A lower bound worked in full for HSN⁺, (3e, 3o)

The model geometry is Cs, with these bond lengths in Å: N–S 1.53; S–H 1.40. Angle: H–S–N 99°. H is the Coulomb Hamiltonian of 3 electrons in the 3 natural orbitals of a ²A′ CASSCF/cc-pVDZ solution, with 10 inner orbitals (9 a′, 1 a″) kept full.

Orbitals (Cs labels; main atomic weights):
1 (a″): π(N–S); S 3p 56%, N 2p 43%
2 (a′): N 2p
3 (a″): π*(N–S); N 2p 56%, S 3p 43%

With E_pq = Σ_σ a†_pσ a_qσ, and leaving out the constant energy of the nuclei and inner orbitals, H = Σ h_pq E_pq + ½ Σ (pq|rs)(E_pq E_rs − δ_qr E_ps). The integrals below, rounded to whole millihartrees (mEh), define this finite model, whose lower bounds say nothing about the continuum. Those not related to them by permutation symmetry are zero.
h₁₁ = −1692, h₂₂ = −1702, h₃₃ = −1488, h₁₃ = −164
(11|11) = 458, (22|22) = 656, (33|33) = 495, (11|22) = 443, (11|33) = 461, (22|33) = 487
(12|12) = 15, (13|13) = 152, (23|23) = 21
(11|13) = 32, (12|23) = 16, (13|22) = 153, (13|33) = 67

Enclose its lowest doublet energy E by a trial state and a certificate short enough to check.

Energy bounds are rounded outwards (lower ones down, upper ones up), and floors on eigenvalues and the certificate's constant are rounded down. Gaps come from the printed energies.

The determinant Φ with occupations |210⟩ has E₀ = 2h₁₁ + h₂₂ + (11|11) + 2(11|22) − (12|12) = −3757. These orthogonal functions have its spin:
E₃₁²Φ/2, with coupling to Φ (13|13) = 152, lies −2h₁₁ + 2h₃₃ − (11|11) + (33|33) − 2(11|22) + 2(22|33) + (12|12) − (23|23) = 527 above it
E₂₁E₃₂Φ, with squared norm 2 and coupling to Φ −h₁₃ − (11|13) + 2(12|23) − (13|22) = 11
On Φ and these, H − E₀ has the lower triangle [0; 152, 527; 11, −72, 389]. The coefficients 1, −0.28, −0.06 give E ≤ −3757 − 46.142/1.0856 ≤ −3799.50. Full CI, which is numerically exact, gives E ≤ −3800.977, so the correlation energy E₀ − E is 43.977 mEh.

On 3 electrons, H is a sum over pairs of K = (h + h′)/2 + v, where h and h′ act on the pair's two electrons and v is their repulsion. A doublet has on average 1.5 singlet and 1.5 triplet pairs. Each costs at least K's lowest eigenvalue for its spin (the D condition). The normalized pair 11 has 2×(−1692)/2 + 458 = −1234.0, and 12 has (−1692 − 1702)/2 + 443 ± 15. Here are K's blocks, as rounded lower triangles, each with a floor on its eigenvalues that was proved by exact elimination.
Singlet 11, 13, 22, 33: [−1234.0; −70.7, −977.0; 15.0, 22.6, −1046.0; 152.0, −21.2, 21.0, −993.0] ≥ −1316.7
Singlet 12, 23: [−1239.0; 87.0, −1087.0] ≥ −1278.6
Triplet 12, 23: [−1269.0; −55.0, −1129.0] ≥ −1288.1
Triplet 13: −1281.0
So E ≥ −1.5×1316.7 − 1.5×1288.1 = −3907.2, a gap of 242% of the correlation energy.

Holes give the Q condition. The full shell has the Fock elements F₁₁ = −1692 + 458 + 2×443 − 15 + 2×461 − 152 = 407, F₂₂ = −1702 + 656 + 2×443 − 15 + 2×487 − 21 = 778, F₃₃ = −1488 + 495 + 2×461 − 152 + 2×487 − 21 = 730 and F₁₃ = 225, and the energy tr(h + F) = −2967. Its 3 holes have −F for h and the same repulsion, and form 1.5 singlet and 1.5 triplet pairs.
Singlet 11, 13, 22, 33: [51.0; −113.8, 44.5; 15.0, 22.6, −122.0; 152.0, −64.3, 21.0, −235.0] ≥ −302.6
Singlet 12, 23: [−134.5; 56.5, −246.0] ≥ −269.7
Triplet 12, 23: [−164.5; −24.5, −288.0] ≥ −292.7
Triplet 13: −259.5
So E ≥ −2967 − 1.5×302.6 − 1.5×292.7 ≥ −3860.0, a gap of 134%.

Subtracting squares first does better. Let γ_pq = ⟨E_pq⟩ and Γ_pq,rs = Σ_στ ⟨a†_pσ a†_qτ a_sτ a_rσ⟩ = Γ_qp,sr = Γ_rs,pq in a real state, so that ⟨H⟩ = Σ h_pq γ_pq + ½ Σ (pr|qs) Γ_pq,rs. ‖B‖² is ⟨B†B⟩ summed over any spin components, P†_pq = a†_p↑a†_q↓ + a†_q↑a†_p↓ (one term if p = q), and σ_pq = a†_p σ a_q with Pauli's matrices.
s₁ = ‖P†₁₃ − 0.79P†₁₁ − 0.22P†₃₃‖² = 2.6725 − 1.6241γ₁₁ − 1.0484γ₃₃ + 2.02γ₁₃ + 0.31205Γ₁₁,₁₁ + Γ₁₃,₁₃ + Γ₁₃,₃₁ + 0.0242Γ₃₃,₃₃ − 1.58Γ₁₁,₁₃ + 0.1738Γ₁₁,₃₃ − 0.44Γ₁₃,₃₃
s₂ = ‖σ₁₃ − 0.27σ₃₁ − 0.13σ₂₂‖² = 0.2187γ₁₁ + 0.0507γ₂₂ + 3γ₃₃ − 2.1458Γ₁₃,₁₃ − 1.0729Γ₁₃,₃₁ − 0.0507Γ₂₂,₂₂ + 1.62Γ₁₁,₃₃ + 0.3796Γ₁₂,₂₃ + 0.1898Γ₁₂,₃₂
s₃ = ‖P†₂₂ + 0.2P†₁₁‖² = 1.04 − 0.04γ₁₁ − γ₂₂ + 0.02Γ₁₁,₁₁ + 0.5Γ₂₂,₂₂ + 0.2Γ₁₁,₂₂

In ⟨H⟩ − 123.1s₁ − 73.2s₂ − 37.3s₃, these coefficients change:
constant: −2.6725×123.1 − 1.04×37.3 ≥ −367.78
γ₁₁: −1692 + 1.6241×123.1 − 0.2187×73.2 + 0.04×37.3 ≈ −1506.59
γ₂₂: −1702 − 0.0507×73.2 + 37.3 ≈ −1668.41
γ₃₃: −1488 + 1.0484×123.1 − 3×73.2 ≈ −1578.54
γ₁₃: −328 − 2.02×123.1 ≈ −576.66
Γ₁₁,₁₁: 229 − 0.31205×123.1 − 0.02×37.3 ≈ 189.84
Γ₁₃,₁₃: 461 − 123.1 + 2.1458×73.2 ≈ 494.97
Γ₁₃,₃₁: 152 − 123.1 + 1.0729×73.2 ≈ 107.44
Γ₂₂,₂₂: 328 + 0.0507×73.2 − 0.5×37.3 ≈ 313.06
Γ₃₃,₃₃: 247.5 − 0.0242×123.1 ≈ 244.52
Γ₁₁,₁₃: 64 + 1.58×123.1 ≈ 258.5
Γ₁₁,₂₂: 15 − 0.2×37.3 = 7.54
Γ₁₁,₃₃: 152 − 0.1738×123.1 − 1.62×73.2 ≈ 12.02
Γ₁₂,₂₃: 32 − 0.3796×73.2 ≈ 4.21
Γ₁₂,₃₂: 306 − 0.1898×73.2 ≈ 292.11
Γ₁₃,₃₃: 134 + 0.44×123.1 ≈ 188.16
Sharing each, unrounded, among its equal moments gives new integrals, and a new K.
Singlet 11, 13, 22, 33: [−1126.91; −21.10, −940.16; 7.54, 22.63, −1042.29; 12.02, −70.83, 21.00, −1089.50] ≥ −1130.55
Singlet 12, 23: [−1129.50; 3.99, −1115.48] ≥ −1130.56
Triplet 12, 23: [−1159.50; 0.22, −1157.48] ≥ −1159.53
Triplet 13: at least −1155.03
So E ≥ −367.78 − 1.5×1130.56 − 1.5×1159.53 ≥ −3802.92, a gap of 4.4%, and with the short trial state −3802.92 ≤ E ≤ −3799.50.

What each square buys, with the weights optimized afresh each time:
square | E ≥ with those up to it | E ≥ with all but it
s₁ | −3836.9 | −3898.5
s₂ | −3812.2 | −3836.9
s₃ | −3802.9 | −3812.2

A semidefinite program over all squares of aa, a†a† and a†a (DQG) certifies −3802.251 (a gap of 2.9%, in 0.02 s). Adding T1 and T2′, the sums of two squares of cubic operators whose three-electron terms cancel, gives −3800.978 (exact but for rounding).